Lower bounds from smaller clusters, for a biexciton with hole mass 3 and electron masses 3 and 1

Four point charges move in continuous three-dimensional space, with H = Σ pᵢ²/2mᵢ + Σᵢ<ⱼ qᵢqⱼ/rᵢⱼ and ħ = 1. Particles 1 to 4 have charges +1, +1, −1, −1 and masses 3, 3, 3, 1. E is the bottom of the spectrum, at zero total momentum, with identical particles symmetric in space. Labels such as 13 name groups of particles. Bound E by splitting H.

Bounds are rounded outwards (lower ones down, upper ones up). Gaps, and percentages of them, come from the printed numbers.

If H is split into pieces, E is at least the sum of their ground energies. An attraction −g/r with kinetic energy νk²/2, where the momentum k is conjugate to the separation, has the ground energy −g²/(2ν). An isolated pair has ν = 1/mᵢ + 1/mⱼ:
attracting pairs | g | ν | energy alone
13, 23 | 1 | 2/3 | −0.75
14, 24 | 1 | 4/3 | −0.375

Drop the repulsions (12, 34) and divide each particle's kinetic energy equally among its attractions. Rounded down, the pairs get ν₁₃ = ν₂₃ = 1/3; ν₁₄ = ν₂₄ = 2/3, so E ≥ −½[2 × 1/(1/3) + 2 × 1/(2/3)] = −4.5000. Better, particle 1 gives all to 13; 2 gives all to 23; 3 gives 0.5 to 13 and 0.5 to 23; 4 gives 0.5 to 14 and 0.5 to 24. Then ν₁₃ = ν₁₄ = ν₂₃ = ν₂₄ = 0.5, and E ≥ −½[4 × 1/0.5] = −4.0000.

At zero total momentum p₁ can be eliminated, and any combination Σcₙpₙ with cⱼ − cᵢ = 1 (and c₁ = 0) is conjugate to the separation of i and j. A semidefinite program picks
k₁₃ = 0.67p₂ + p₃ + 0.45p₄, ν₁₃ = 0.557
k₁₄ = 0.32p₂ + 0.22p₃ + p₄, ν₁₄ = 0.81
k₂₃ = −0.67p₂ + 0.33p₃ − 0.22p₄, ν₂₃ = 0.557
k₂₄ = −0.32p₂ − 0.1p₃ + 0.68p₄, ν₂₄ = 0.81
To three decimals, Σνk² is 0.666p₂² + 0.665p₃² + 1.324p₄² + 0.666p₂·p₃ + 0.666p₂·p₄ + 0.667p₃·p₄, and twice the kinetic energy is 0.667p₂² + 0.667p₃² + 1.333p₄² + 0.667p₂·p₃ + 0.667p₂·p₄ + 0.667p₃·p₄. Unrounded, the latter minus the former is positive semidefinite. So E ≥ −½[2 × 1/0.557 + 2 × 1/0.81] ≥ −3.0300.

A triple can also keep part of a repulsion. Each takes a positive part of the kinetic form, which fixes its three ν (rounded here, with their shares of the isolated values; the rest of each is spent in triples that lack that pair). Its energy is at least inf (hφ)/φ for its Hamiltonian h and any φ > 0 (Barta). Here log φ is a polynomial of 255 terms in compactified distances, and Bernstein expansions verify the infimum. With optimized shares:
134 (and likewise 234): potential −0.37/r₁₃ − 0.56/r₁₄ + 0.5/r₃₄, with ν₁₃ = 0.2674 (40%), ν₁₄ = 0.5508 (41%), ν₃₄ = 0.1136 (8.5%). Its pair 14 alone would have −0.2847, and the triple is above −0.28659.
123: potential −0.63/r₁₃ − 0.63/r₂₃ + 0.72/r₁₂, with ν₁₃ = 0.3919 (59%), ν₂₃ = 0.3919 (59%), ν₁₂ = 0.0745 (11%). Its pair 13 alone would have −0.5064, and the triple is above −0.51094.
124: potential −0.44/r₁₄ − 0.44/r₂₄ + 0.28/r₁₂, with ν₁₄ = 0.6861 (51%), ν₂₄ = 0.6861 (51%), ν₁₂ = 0.0138 (2.1%). Its pair 14 alone would have −0.1411, and the triple is above −0.22446.
So E ≥ −2 × 0.28659 − 0.51094 − 0.22446 ≥ −1.3086.

Alternatively, keep all six forces. At each distance R of its nuclei, a hydrogen molecule's electrons lie above the clamped curve W(R), which includes 1/R and is bounded below separately. Let −ε(s) be the resulting lower bound on the nuclear motion sk²/2 + W, so that ε(0) = 1.1746. Let 3 and 4 play the molecule's electrons, with an inverse mass of at least a = 0.3333, and keep only the relative motion of 1 and 2, whose inverse masses, rounded down, add up to ν = 0.6666. Scaling gives s = ν/a ≥ 2, and E ≥ −ε/a = −1.0118/0.3333 ≥ −3.0358. Better, give a share θ of the whole potential to this molecule, with a = 0.3333, and the rest to a second, of opposite charges, in which 1 and 2 play the electrons, with inverse mass b = 0.3266. What is left lets the nuclei vibrate with s = (0.6666 − 2b)/a ≥ 0.04 and (1.3333 − 2a)/b ≥ 2. So E ≥ −1.1181θ²/a − 1.0118(1 − θ)²/b, whose maximum, near θ = 0.480, is at least −1.6107. The value ε = 1.0118 isn't set by the well, but is all that is proved about W beyond R = 170.

From above, 200 correlated Gaussians give E ≤ −1.1653, in ball arithmetic. Relative to that energy:
pieces | E ≥ | gap | seconds
pairs, equal shares | −4.5000 | 286% | –
pairs, tuned shares | −4.0000 | 243% | –
pairs, mixed momenta | −3.0300 | 160% | 0.05
triples | −1.3086 | 12% | 75
one hydrogen molecule | −3.0358 | 161% | –
two hydrogen molecules | −1.6107 | 38% | –
Thus −1.3086 ≤ E ≤ −1.1653, from the row for triples. Triples close 92% of the gap that pairs leave.

The rest is uncertified. The triples' own trial energies add up to −1.2995, so up to about 6.4% of their gap comes from bounding them, and the rest from the splitting. With the repulsions dropped, the best triples would give about −2.93. In the Gaussian state the repulsion is 0.531 (12) and 0.462 (34), or 53% of the pairs' gap of 1.8647. Each triple's mean in that state exceeds its bound. The last column is the loss, relative to |E|, of the best splitting without that triple and its copies.
triple | mean | excess, over all copies | loss without it
134 (×2) | −0.24627 | 0.08064 | 50%
123 | −0.48417 | 0.02677 | 39%
124 | −0.18867 | 0.03579 | 13%

The relaxations' optimal ⟨1/r⟩, beside the Gaussian state's:
pairs | coupling | pairs' optimum | triples' optimum | Gaussians
12 | +1 | dropped | 0.45 | 0.531
13, 23 | −1 | 1.80 | 1.1 | 1.05
14, 24 | −1 | 1.23 | 0.65 | 0.610
34 | +1 | dropped | 0.37 | 0.462